The Neumann gap of a polyomino of 17 squares

· A · · · ·
B C · · D ·
E F G H I ·
J K L · M N
O · P · · Q

With ∂ψ/∂n = 0 on the boundary of these 17 unit squares, the continuum −∇² has λ₁ = 0. Bound λ₂. How good are the upper bounds from its area and moments?

Bounds are rounded outwards (lower ones down, upper ones up). Widths and ratios come from the printed bounds.

Let m be the mean of ψ on a square. Over adjacent pairs, Σ(m − m′)² ≤ ∫|∇ψ|², and the variance within the squares is at most ∫|∇ψ|²/π². Adding the variances between and within them gives 1/λ₂ ≤ 1/a + 1/π², where a is the gap of the squares' graph Laplacian.

Dropping BE, EJ and FK leaves a tree. Join every pair of squares by its path. By Cauchy–Schwarz, 17/a is at most the largest total length of the paths through one link.

link | smaller side | sizes | each side's summed distances to it | total length
GH | DHIMNQ | 6, 11 | 12, 23 | 6×11 + 11×12 + 6×23 = 336
HI | DIMNQ | 5, 12 | 7, 34 | 5×12 + 12×7 + 5×34 = 314
GL | JKLOP | 5, 12 | 7, 29 | 5×12 + 12×7 + 5×29 = 289
FG | ABCEF | 5, 12 | 6, 30 | 5×12 + 12×6 + 5×30 = 282
IM | MNQ | 3, 14 | 3, 47 | 3×14 + 14×3 + 3×47 = 225
KL | JKO | 3, 14 | 3, 42 | 3×14 + 14×3 + 3×42 = 210
CF | ABC | 3, 14 | 2, 43 | 3×14 + 14×2 + 3×43 = 199
MN | NQ | 2, 15 | 1, 61 | 2×15 + 15×1 + 2×61 = 167
JK | JO | 2, 15 | 1, 56 | 2×15 + 15×1 + 2×56 = 157
NQ | Q | 1, 16 | 0, 76 | 16 + 76 = 92
JO | O | 1, 16 | 0, 71 | 16 + 71 = 87
AC | A | 1, 16 | 0, 58 | 16 + 58 = 74
BC | B | 1, 16 | 0, 58 | 16 + 58 = 74
DI | D | 1, 16 | 0, 52 | 16 + 52 = 68
EF | E | 1, 16 | 0, 47 | 16 + 47 = 63
LP | P | 1, 16 | 0, 47 | 16 + 47 = 63

So a ≥ 17/336 and λ₂ ≥ 0.0503. The full Laplacian has the diagonal (1, 2, 3, 1, 3, 4, 3, 2, 3, 3, 3, 3, 2, 2, 1, 1, 1). With 0.0855 taken off it, the pivots are 0.915, 1.91, 1.30, 0.915, 2.18, 2.24, 2.47, 1.51, 1.16, 2.22, 1.52, 1.12, 0.917, 0.824, −0.336, 1.62, 2.9×10⁻⁵. Only O's is negative, so a > 0.0855 and λ₂ ≥ 0.0847. From above, try a bilinear ψ with these corner values:

  · −13 −13   ·   ·   ·   ·
−12 −12 −12   ·  15  15   ·
−12 −11  −8   2  13  15   ·
−11 −10  −7   0  14  19  22
−12 −11  −7  −6  19  22  23
−12 −12  −7  −7   ·  24  24

Summed from A to Q, ∫|∇ψ|² = (6 + 4 + 60 + 16 + 12 + 60 + 444 + 948 + 120 + 12 + 76 + 186 + 196 + 52 + 4 + 4 + 16)/6 = 1108/3, ∫ψ² = (5628 + 4972 + 4188 + 7576 + 4362 + 2946 + 600 + 2364 + 8430 + 4362 + 2794 + 984 + 12418 + 16666 + 4972 + 1642 + 19468)/36 = 26093/9 and ∫ψ = −5/4. Without its mean, ψ gives λ₂ ≤ 0.128. On triangles of diameter h, Crouzeix–Raviart elements with Liu's correction, and conforming linear ones, give these lower and upper bounds:

h | edges | lower | upper | width/upper | time
1 | 117 | 0.097 | 0.129 | 25% | 20 ms
1/2 | 438 | 0.105 | 0.118 | 11% | 30 ms
1/4 | 1692 | 0.1085 | 0.1136 | 4.5% | 60 ms
1/8 | 6648 | 0.1099 | 0.1120 | 1.9% | 0.4 s (also bounding λ₃ to λ₆)

From the picture's lower left corner, the centroid is (87/34, 73/34), the variances of x and y are 10681/3468 and 4753/3468, and their covariance is −113/289. So 4x − y, less its mean, gives λ₂ ≤ 0.317, which is 2.8 times the table's 0.1120. The disc of equal area (Szegő–Weinberger) gives 1.8412²π/17 ≤ 0.627, or 5.6 times.